Sum-rule bounds on the frontier π polarizability of phenothiazine

Phenothiazine, C₁₂H₉NS, has the SMILES c1ccc2c(c1)Nc1ccccc1S2, whose order numbers its heavy atoms. It is held planar, with these (y, z) in Å and their images under y → −y: C1 (3.67, −0.70), C2 (3.80, 0.69), C3 (2.65, 1.48), C4 (1.37, 0.91), C5 (1.25, −0.49), C6 (2.40, −1.28), N7 (0, −1.11), S14 (0, 1.99). Hydrogens lie on the outer bisectors, with C–H = 1.09 Å and N–H = 1.01 Å. Ĥ is the Coulomb Hamiltonian of 8 of its 16 valence π electrons (96 electrons in all are frozen) in 9 orbitals: π₅² π₆² π₇² π₈² of Hartree–Fock (RHF) in 6-31G, and the lowest 5 of the 6 virtual π combinations closest to the STO-3G space. Its rounded integrals define a finite-basis problem, not the continuum one. Energies are in Eh, with totals counted from E(RHF) = −911.394 Eh. The Fock levels are π₅ −0.354 (16% each on C13 and C4), π₆ −0.350 (17% each on C11 and C2), π₇ −0.309 (15% each on C6 and C9), π₈ −0.249 (24% on S14), π₉ 0.200, π₁₀ 0.218 (17% each on C12 and C3), π₁₁ 0.227 (14% each on C12 and C3), π₁₂ 0.263 (16% each on C11 and C2) and π₁₃ 0.437. Percentages are uncertified weights of orbitals on atoms and, below, of vectors in excitations i → a of the RHF determinant (only the largest are listed).

ψ is the lowest of 2676 ¹A₁ states (in C₂v). An excited state n, at ω above it, has strength s = |⟨n|Y|ψ⟩|², where Y sums the electrons' coordinates. Bound α_yy = 2Σs/ω, and likewise α_zz, in atomic units, from the sums m_k = Σsωᵏ, which are expectation values in ψ, and a sharp floor under ω. Bounds are rounded outwards. Widths are taken from the printed bounds; other table entries, intermediate steps and diagnostics use unrounded values.

Y takes ψ into 2616 excited ¹B₂ states, as 40% π₇ → π₉, 30% π₈ → π₁₀ and 11% π₅ → π₁₁. The lowest (57% π₈ → π₉) has ω ≥ Δ = 0.274. Both ψ and Δ come from an untimed diagonalization, and are then verified. The sums are m₀ = 13.6212, m₁ = 5.26541, m₂ = 2.18684 and m₃ = 1.03426. Putting every ω at Δ gives Unsöld's α_yy ≤ 2m₀/Δ = 27.242/0.274 ≈ 99.5. The mean is a₁ = m₁/m₀ = 0.38656, so by convexity α_yy ≥ 27.242/0.38656 ≈ 70.4. With the variance b₁² = m₂/m₀ − a₁² ≈ 0.01112, the worst case is a 2×2 matrix with elements a₁, b₁ and a* that has one level at Δ. That needs a* = 0.274 + 0.01112/(0.38656 − 0.274) ≈ 0.3728, so α_yy ≤ 27.242/(0.38656 − 0.01112/0.3728) ≈ 76.4. From m₃ the true element is a₂ ≈ 0.8609, and 27.242/(0.38656 − 0.01112/0.8609) ≈ 72.90 is a lower bound again. In general the sums through m_2k fix k Lanczos steps, and α_yy = 2m₀/(a₁ − b₁²/(a₂ − b₂²/…)). As the derivatives of 1/ω alternate in sign, this is too low when cut off after a_k (Gauss), and too high when closed by the a* that puts a pole at Δ (Radau):
k | a_k | b_k | a* | α_yy ≥ | ≤ | width/middle
1 | 0.3866 | 0.1054 | 0.3728 | 70.4 | 76.4 | 8.2%
2 | 0.8609 | 0.2860 | 0.4415 | 72.90 | 73.61 | 0.97%
3 | 0.9067 | 0.4354 | 0.6815 | 73.20 | 73.37 | 0.23%
4 | 1.254 | 0.4932 | 0.6990 | 73.274 | 73.310 | 0.049%
5 | 1.444 | 0.6347 | 0.8146 | 73.2876 | 73.2970 | 0.013%

The 5 steps take 32 ms. At k = 2, Gauss puts the rounded strengths 13.03 at 0.364 and 0.59 at 0.883, and Radau 2.50 at 0.274, 10.83 at 0.395 and 0.30 at 1.020. The uncertified spectrum's main lines are 10.1 at 0.353 (57% π₇ → π₉), 0.798 at 0.418 (47% π₆ → π₁₁) and 0.972 at 0.480 (70% π₆ → π₁₂). Radau's pole at Δ gives 25% of its bound, but the real level only 0.079% of α_yy. The upper side has 45% of the unrounded slack. The oscillator strengths sum to 2m₁ = 10.5, against 8 active electrons, and Kirkwood's continuum formula 4m₀²/8 = 92.77 is no lower bound here: it exceeds the upper one.

Z takes ψ into 2675 excited ¹A₁ states, as 21% π₈ → π₁₂, 13% π₆ → π₉ and 12% π₅ → π₁₀. The lowest (52% π₈ → π₁₁) has ω ≥ Δ = 0.290. Here m₀ = 9.283, so α_zz ≤ 18.57/0.290 ≈ 64.1, and then:
k | a_k | b_k | a* | α_zz ≥ | ≤ | width/middle
1 | 0.4293 | 0.07367 | 0.3290 | 43.2 | 45.0 | 4.1%
2 | 0.8231 | 0.3021 | 0.4747 | 43.92 | 44.14 | 0.50%
3 | 0.7976 | 0.4012 | 0.7885 | 44.037 | 44.085 | 0.11%

By each table's last row, the difference α_yy − α_zz lies in [29.2026, 29.2600], and its sign is settled at k = 1. At a frequency ν < 0.274, 2/ω becomes 1/(ω − ν) + 1/(ω + ν). At k = 5, the ν² coefficient of α_yy lies in [563.9, 565.8], and α_yy(ν) in:
ν | k = 1 | k = 2 | k = 5
0.082 | [73.7, 81.9] | [76.7, 77.9] | [77.297, 77.324]
0.16 | [85.0, 104.1] | [90.0, 93.8] | [91.50, 91.70]
0.25 | [121, 319] | [136, 201] | [145, 157]